A four-state model of the C1–C2 spin correlation in the phenylthiyl radical, bounded by hand

The phenylthiyl radical, C₆H₅S, is the planar ring C(S)–CH–CH–CH–CH–CH, numbered 1 to 6 in that order, with S7 on C1. The ring atoms lie on a circle in the yz plane, with z pointing from its centre to C1 and numbers increasing from +z towards +y, and outside bonds are radial. Its bonds, and their symmetric copies, are C1–C2 = 1.42, C2–C3 = 1.39, C3–C4 = 1.40, C1–S7 = 1.73 and C–H = 1.09 Å. Take the Coulomb Hamiltonian Ĥ of 7 π electrons (50 more are frozen) in 7 orbitals: π₁² π₂² π₃² π₄¹ of Hartree–Fock (ROHF) in cc-pVDZ, and the 3 virtual π combinations closest to the STO-3G space. A is the C1–C2 spin correlation, the scalar product of the π spins on the two atoms, averaged over its C₂v images. Atomic orbitals are the valence STO-3G functions, projected on the active orbitals and Löwdin-orthogonalized.

Keep only the ROHF determinant Φ and the normalized parts π₃² → π₆² of ĤΦ, π₂ → π₄ of AΦ and π₂ π₃ → π₅ π₆ of ĤΦ. In that order, rounding defines a finite model. With rows separated by semicolons, the energy above Φ's, in 0.01 Eh, is
H = [0, 8, 0, 9; 8, 67, 0, 0; 0, 0, 21, −2; 9, 0, −2, 80],
and A = −0.14394 + 0.001B, with
B = [0, 0, 33, 49; 0, 0, 0, −49; 33, 0, 41, −5; 49, −49, −5, 26].
Enclose ⟨B⟩ in the lowest eigenvector ψ of H, whose eigenvalue is E₀. Bounds are rounded outwards.

The bounds on s² and 2sΔ, and the second proof's energy U, are rounded up before they are used. Widths and the percentage come from the printed numbers.

Without its first row and column, H has Gershgorin discs that start at 67, 21 − 2 = 19 and 80 − 2 = 78. By interlacing, its second eigenvalue is at least β = 19. The discs of B give −82 ≤ B ≤ 129. A trial vector with mean energy U and variance σ² is within an angle of ψ whose sine s obeys s² ≤ σ²/(σ² + (β − U)²). If B has mean b and variance Δ² in it, splitting ψ along and across it gives b − 2sΔ − s²(b + 82) ≤ ⟨B⟩ ≤ b + 2sΔ + s²(129 − b).

Φ itself has U = b = 0, σ² = 8² + 9² = 145 and Δ² = 33² + 49² = 3490. So s² ≤ 145/(145 + 19²) ≈ 0.287, 2sΔ ≤ 63.3, and ⟨B⟩ lies in [−87, 101].

First-order perturbation theory gives (1, −8/67, 0/21, −9/80), and 20 times that rounds to v = (20, −2, 0, −2). Then v·v = 408, Hv = (−34, 26, 4, 20) and Bv = (−98, 98, 670, 1026), so U = −772/408 ≈ −1.89216, σ² = 2248/408 − U² ≈ 1.9295, b = −4208/408 ≈ −10.314 and Δ² = 1520784/408 − b² ≈ 3621. So s² ≤ 1.9295/(1.9295 + 20.892²) ≈ 0.00441, 2sΔ ≤ 8.00, and ⟨B⟩ lies in [−19, −1].

Correcting each entry but the first by its residual over H_ii − U gives (20, −2 − 22.2/68.9, −4/22.9, −2 − 16.2/81.9), and 5 times that rounds to v = (100, −12, −1, −11). Then v·v = 10266, Hv = (−195, −4, 1, 22) and Bv = (−572, 539, 3314, 5207), so U = −19695/10266 ≈ −1.9184687, σ² = 38526/10266 − U² ≈ 0.072254, b = −124259/10266 ≈ −12.104 and Δ² = 38713150/10266 − b² ≈ 3625. So s² ≤ 0.072254/(0.072254 + 20.918²) ≈ 0.000166, 2sΔ ≤ 1.56, and ⟨B⟩ lies in [−13.7, −10.5].

A second proof needs no gap. If H + λB − L is positive, its mean in ψ gives λ⟨B⟩ ≥ L − E₀ ≥ L − U, with U = −1.9184 from the last v. Each L is just under the lowest eigenvalue of H + λB, found numerically, at the best of 12 round λ of each sign. For λ = 0.005 and L = −1.9819 that matrix is [1.9819, 8, 0.165, 9.245; 8, 68.9819, 0, −0.245; 0.165, 0, 23.1869, −2.025; 9.245, −0.245, −2.025, 82.1119]. Eliminating from the last row up, exactly but shown rounded, leaves [0.941, 8.02758, 0.393; 8.02758, 68.98117, −0.00604; 0.393, −0.00604, 23.13696], then [0.93433, 8.02769; 8.02769, 68.98117], and finally 0.93433 − 8.02769²/68.98117 ≈ 0.0001. All pivots are positive, so ⟨B⟩ ≥ (−1.9819 + 1.9184)/0.005 = −12.7.

For λ = −0.005 and L = −1.8613 that matrix is [1.8613, 8, −0.165, 8.755; 8, 68.8613, 0, 0.245; −0.165, 0, 22.6563, −1.975; 8.755, 0.245, −1.975, 81.7313]. Eliminating from the last row up, exactly but shown rounded, leaves [0.92347, 7.97376, 0.04656; 7.97376, 68.86057, 0.00592; 0.04656, 0.00592, 22.60858], then [0.92337, 7.97374; 7.97374, 68.86056], and finally 0.92337 − 7.97374²/68.86056 ≈ 5×10⁻⁵. All pivots are positive, so ⟨B⟩ ≤ (−1.8613 + 1.9184)/(−0.005) = −11.42.

The second proof's interval is 2.5 times narrower than the first proof's best. Together they put ⟨B⟩ in [−12.7, −11.42], and this model's ⟨A⟩ in [−0.15664, −0.15536]. Diagonalization (uncertified) gives E₀ = −1.9195, a second eigenvalue of 20.9 against β = 19, and ⟨B⟩ = −12.058, of whose size the width is 11%. With all ²B₁ states of these orbitals, ⟨A⟩ would be −0.2038; the bounds cover neither the truncation nor the rounding.